Contact forces on a line: energy bounds for ABC with masses 2 : 3 : 4

Particles on a continuous line, at zero total momentum, have H = Σpᵢ²/2mᵢ − Σgᵢⱼ δ(xᵢ − xⱼ), with ħ = 1, masses m_A = 2, m_B = 3 and m_C = 4, and couplings g_AC = 3, g_BC = 3 and g_AB = 1, 2 or 5. Bound the bottom E of the spectrum of ABC, and test its stability.

Bounds given as decimals are rounded outwards (lower ones down, upper ones up), and decimal values of ε down. Percentages come from the printed numbers.

Pairs. If the kinetic energy is shared out as Σaᵢⱼpᵢⱼ², with pᵢⱼ conjugate to xᵢ − xⱼ, each attractive pair contributes at least −g²/4a. With μ the reduced mass, the naive a = 1/(4μ) drops the pairs' overall motion, and Hall and Post's a = (mᵢ + mⱼ)/(2μΣm) does not. Their optimized version also mixes spectators' momenta into each pᵢⱼ (particles are numbered alphabetically). Percentages are gaps to the best upper bound, relative to its size.
For g_AB = 1, the attractive pairs AB, AC and BC get a = (5/24, 3/16, 7/48) and E ≥ −6/5 − 12 − 108/7 = −1002/35 (69%), or a = (25/108, 1/4, 49/216) and E ≥ −27/25 − 9 − 486/49 ≥ −20.00 (18%). With p₁₂ = (p₁ − p₂)/2 − (3/28)p₃, p₁₃ = (p₁ − p₃)/2 − (3/11)p₂ and p₂₃ = (p₂ − p₃)/2 − (3/16)p₁, the shares can be a = (0.10967, 0.30930, 0.25876), rounded down, and E ≥ −18.25 (7.5%).
For g_AB = 2, the attractive pairs AB, AC and BC get a = (5/24, 3/16, 7/48) and E ≥ −24/5 − 12 − 108/7 = −1128/35 (55%), or a = (25/108, 1/4, 49/216) and E ≥ −108/25 − 9 − 486/49 ≥ −23.24 (12%). With p₁₂ = (p₁ − p₂)/2 − (3/28)p₃, p₁₃ = (p₁ − p₃)/2 − (5/24)p₂ and p₂₃ = (p₂ − p₃)/2 − (1/9)p₁, the shares can be a = (0.19307, 0.26766, 0.23909), rounded down, and E ≥ −23.00 (11%).
For g_AB = 5, the attractive pairs AB, AC and BC get a = (5/24, 3/16, 7/48) and E ≥ −30 − 12 − 108/7 = −402/7 (52%), or a = (25/108, 1/4, 49/216) and E ≥ −27 − 9 − 486/49 = −2250/49 (22%). With p₁₂ = (p₁ − p₂)/2 − (1/12)p₃, p₁₃ = (p₁ − p₃)/2 − (1/40)p₂ and p₂₃ = (p₂ − p₃)/2 + (1/17)p₁, the shares can be a = (0.32307, 0.20601, 0.18909), rounded down, and E ≥ −42.17 (12%).

Orderings. Cut space into the orderings of the particles, and split each contact's g into shares y and y′ for the two orderings that meet there. In one ordering, give the particles numbers u that step up by y from left to right. Completing the squares |∂ᵢΨ + 2mᵢuᵢΨ|², with Σmu shifted to 0, absorbs those shares and leaves the energy ε = −2[Σmu² − (Σmu)²/Σm], so E ≥ min ε. One choice is y = g/2. Another is Barta's, 2mᵢuᵢ = −∂ᵢ ln ψ for ψ = exp(−Σκᵢⱼ|xᵢ − xⱼ|) with κ = μg, and then ε is ψ's local energy. Mirror images are counted together.
For g_AB = 1, κ = 6/5 (AB), 4 (AC) and 36/7 (BC).
ordering | ε for y = g/2 | 2mu from ψ | its ε
ABC | −121/9 | −26/5, −138/35, 64/7 | −99/5
ACB | −22 | −26/5, −8/7, 222/35 | −477/35
BAC | −15 | −222/35, −14/5, 64/7 | −669/35
Halving is limited by ACB, where u = (0, 3/2, 3) and E ≥ −2[36 − 15²/9] = −22 (30%). Barta's choice is limited by ABC, and gives E ≥ −99/5 (17%).
For g_AB = 2, κ = 12/5 (AB), 4 (AC) and 36/7 (BC).
ordering | ε for y = g/2 | 2mu from ψ | its ε
ABC | −166/9 | −32/5, −96/35, 64/7 | −768/35
ACB | −22 | −32/5, −8/7, 264/35 | −696/35
BAC | −22 | −264/35, −8/5, 64/7 | −144/7
Halving is limited by ACB, where u = (0, 3/2, 3) and E ≥ −2[36 − 15²/9] = −22 (6.0%). Barta's choice is limited by ABC, and gives E ≥ −768/35 (5.7%).
For g_AB = 5, κ = 6 (AB), 4 (AC) and 36/7 (BC).
ordering | ε for y = g/2 | 2mu from ψ | its ε
ABC | −385/9 | −10, 6/7, 64/7 | −249/7
ACB | −22 | −10, −8/7, 78/7 | −321/7
BAC | −55 | −78/7, 2, 64/7 | −225/7
Halving is limited by BAC, where u = (0, 5/2, 4) and E ≥ −2[153/2 − 21²/9] = −55 (46%). Barta's choice is limited by ACB, and gives E ≥ −321/7 (22%).

Best shares. Maximizing min ε, with y + y′ ≥ g at each contact, is a convex problem, whose solution is rounded here. The last column compares its multipliers with the orderings' probabilities in the best one-term trial state, each rounded so that they add up to 1. For g_AB = 1:
ordering | y | ε | probability
ABC | 0.622, 1.655 | −17.04 | 0.334 / 0.317
ACB | 1.289, 1.345 | −17.03 | 0.398 / 0.423
BAC | 0.378, 1.711 | −17.04 | 0.268 / 0.260
So E ≥ −17.04, and with six decimals in y, E ≥ −17.033 (0.31%, 0.06 s).
For g_AB = 2:
ordering | y | ε | probability
ABC | 1.112, 1.556 | −20.76 | 0.337 / 0.329
ACB | 1.473, 1.444 | −20.77 | 0.388 / 0.394
BAC | 0.888, 1.527 | −20.75 | 0.275 / 0.277
So E ≥ −20.77, and with six decimals in y, E ≥ −20.7581 (0.020%, 0.01 s).
For g_AB = 5:
ordering | y | ε | probability
ABC | 2.594, 1.17 | −37.81 | 0.355 / 0.361
ACB | 2.125, 1.83 | −37.82 | 0.343 / 0.318
BAC | 2.406, 0.875 | −37.79 | 0.302 / 0.321
So E ≥ −37.82, and with six decimals in y, E ≥ −37.81 (0.32%, 0.02 s).

Upper bounds. The state exp(−Σ c × gap between neighbours) is continuous if each rate c depends only on the two groups that the gap separates, and an ordering then has weight Π1/c, as does its mirror image.
For g_AB = 1, ψ has c = 26/5 (A|BC), 222/35 (B|AC) and 64/7 (C|AB), and the weighted mean of its ε gives E ≤ −16.89. Rates (5.4, 6.6, 8.8) give −16.948, and a sum of six such terms gives −16.980 (0.9 s).
For g_AB = 2, ψ has c = 32/5 (A|BC), 264/35 (B|AC) and 64/7 (C|AB), and the weighted mean of its ε gives E ≤ −20.74. Rates (6.4, 7.6, 9.1) give −20.7510, and a sum of six such terms gives −20.7539 (0.3 s).
For g_AB = 5, ψ has c = 10 (A|BC), 78/7 (B|AC) and 64/7 (C|AB), and the weighted mean of its ε gives E ≤ −37.54. Rates (9.8, 11, 9.7) give −37.63, and a sum of six such terms gives −37.69 (0.5 s).

Result. The same method bounds the fragments, whose energies are the break-up thresholds. For g_AB = 1, −17.033 ≤ E ≤ −16.980. The thresholds obey E(BC) ≥ −54/7, E(AC) ≥ −6 and E(AB) ≥ −3/5, so ABC is stable by at least 9.2. For g_AB = 2, −20.7581 ≤ E ≤ −20.7539. The thresholds obey E(BC) ≥ −54/7, E(AC) ≥ −6 and E(AB) ≥ −12/5, so ABC is stable by at least 13. For g_AB = 5, −37.81 ≤ E ≤ −37.69. The thresholds obey E(AB) ≥ −15, E(BC) ≥ −54/7 and E(AC) ≥ −6, so ABC is stable by at least 22.